An electron and a repulsive charge in a 135° sector: local-energy bounds

In effective atomic units, H = −½∇² + 1/r acts in the 2D continuum region r < 3, 0 < φ < 3π/4, with ψ = 0 at r = 3 and ψ = 0 on the flat part of the boundary. The wave function is regular at r = 0. Bound E, the lowest level with the angular factor sin(4φ/3), from both sides. Levels are counted within that sector.

Bounds, including intermediate ones, are rounded outwards (lower ones down, upper ones up). Gaps and shortfalls come from the printed numbers.

Since 1/r ≥ 1/3, and the lowest level without it is at least 1.015, E ≥ 1.348.

The angular factor is an eigenfunction of the angular Laplacian with eigenvalue −16/9. Put r = 3x and write the radial function as r^(4/3) f(x). On 0 < x < 1,
  Hf = [−3x f″ − 11f′ + 18f]/(54x).
The boundary condition is f(1) = 0. If f > 0 inside, E lies between the extremes of the local energy e = Hf/f (Barta). For e to stay finite, f needs f′(0) = (18/11)f(0) (the cusp) and f″(1) = −(11/3)f′(1).

For f = a₀ + a₁x + a₂x² + a₃x³ that means 18a₀ − 11a₁ = 0, a₀ + a₁ + a₂ + a₃ = 0 and 11a₁ + 28a₂ + 51a₃ = 0, so f = 253 + 414x − 1281x² + 614x³ = (1 − x)(253 + 667x − 614x²). Then e = (7220 − 1842x)/(2277 + 6003x − 5526x²), which is least near x = 0.65 and greatest at x = 0, so 1.56 ≤ E ≤ 3.18.

Degree 4 allows:
  f = (1 − x)(11 + 29x − 4x² − 18x³) = 11 + 18x − 33x² − 14x³ + 18x⁴,
  f′ = 18 − 66x − 42x² + 72x³,
  f″ = −66 − 84x + 216x²,
  54x·Hf = 1248x + 120x² − 1692x³ + 324x⁴,
  e = (208 + 228x − 54x²)/(99 + 261x − 36x² − 162x³).
Expand both polynomials in x^j(1 − x)^(3 − j):
j | numerator | denominator | ratio
0 | 208 | 99 | 2.10
1 | 852 | 558 | 1.53
2 | 1026 | 783 | 1.31
3 | 382 | 162 | 2.36
The denominators are positive, so f has no other zero and e is a weighted mean of the ratios. Rows 2 and 3 prove 1.31 ≤ E ≤ 2.36. Subdivision sharpens that to 1.53 ≤ E ≤ 2.36, with e least near x = 0.48.

Degree 8 does better:
  f = (1 − x)(33 + 87x + 18x² − 98x³ − 57x⁴ + 67x⁵ + 10x⁶ − 12x⁷) = 33 + 54x − 69x² − 116x³ + 41x⁴ + 124x⁵ − 57x⁶ − 22x⁷ + 12x⁸,
  f′ = 54 − 138x − 348x² + 164x³ + 620x⁴ − 342x⁵ − 154x⁶ + 96x⁷,
  f″ = −138 − 696x + 492x² + 2480x³ − 1710x⁴ − 924x⁵ + 672x⁶,
  54x·Hf = 2904x + 4674x² − 5368x³ − 13522x⁴ + 11124x⁵ + 3440x⁶ − 3468x⁷ + 216x⁸,
  e = (1452 + 3789x + 1105x² − 5656x³ − 94x⁴ + 1626x⁵ − 108x⁶)/(891 + 2349x + 486x² − 2646x³ − 1539x⁴ + 1809x⁵ + 270x⁶ − 324x⁷).
Expand both polynomials in x^j(1 − x)^(7 − j):
j | numerator | denominator | ratio
0 | 1452 | 891 | 1.6296
1 | 13953 | 8586 | 1.6251
2 | 54331 | 33291 | 1.6320
3 | 107524 | 66204 | 1.6241
4 | 114932 | 70902 | 1.6210
5 | 65785 | 40122 | 1.6396
6 | 18661 | 11448 | 1.6301
7 | 2114 | 1296 | 1.6312
Rows 4 and 5, rounded outwards, prove 1.6209 ≤ E ≤ 1.6397. Subdivision sharpens that to 1.6269 ≤ E ≤ 1.6320, with e least near x = 0.40.

The next level in the sector is Δ ≈ 2.28 higher. Polynomials fitted to flatten e about a numerical solution's energy, checked exactly, give:
degree | lower | upper | gap/Δ | seconds
5 | 1.56 | 1.71 | 0.066 | 0.006
7 | 1.6266 | 1.6318 | 0.0023 | 0.01
9 | 1.62911 | 1.62923 | 5.3e-5 | 0.01
11 | 1.6291656 | 1.6291675 | 8.3e-7 | 0.02

At E ≈ 1.629 the eigenfunction's series begins 1 + 1.64x − 2.09x² − 3.56x³ + 1.50x⁴ + 2.96x⁵, and f/33 begins 1 + 1.64x − 2.09x² − 3.52x³ + 1.24x⁴ + 3.76x⁵. The printed f of degree 8 has ⟨r⟩ ≈ 1.827, against 1.826 for the eigenfunction (both uncertified). Its bounds are 0.0022 Δ apart, while its mean energy is only 5.3e-7 Δ above E (from unrounded values). The comparison bound falls short of the best upper bound by 0.12 Δ (potential's minimum).

The sector's lowest level of H + g/r is concave in g, with slope ⟨1/r⟩. Local-energy bounds put it above 1.68844 at g = 0.1, above 1.56955 at g = −0.1 and below 1.62917 at g = 0. The two chords give 0.5927 ≤ ⟨1/r⟩ ≤ 0.5962.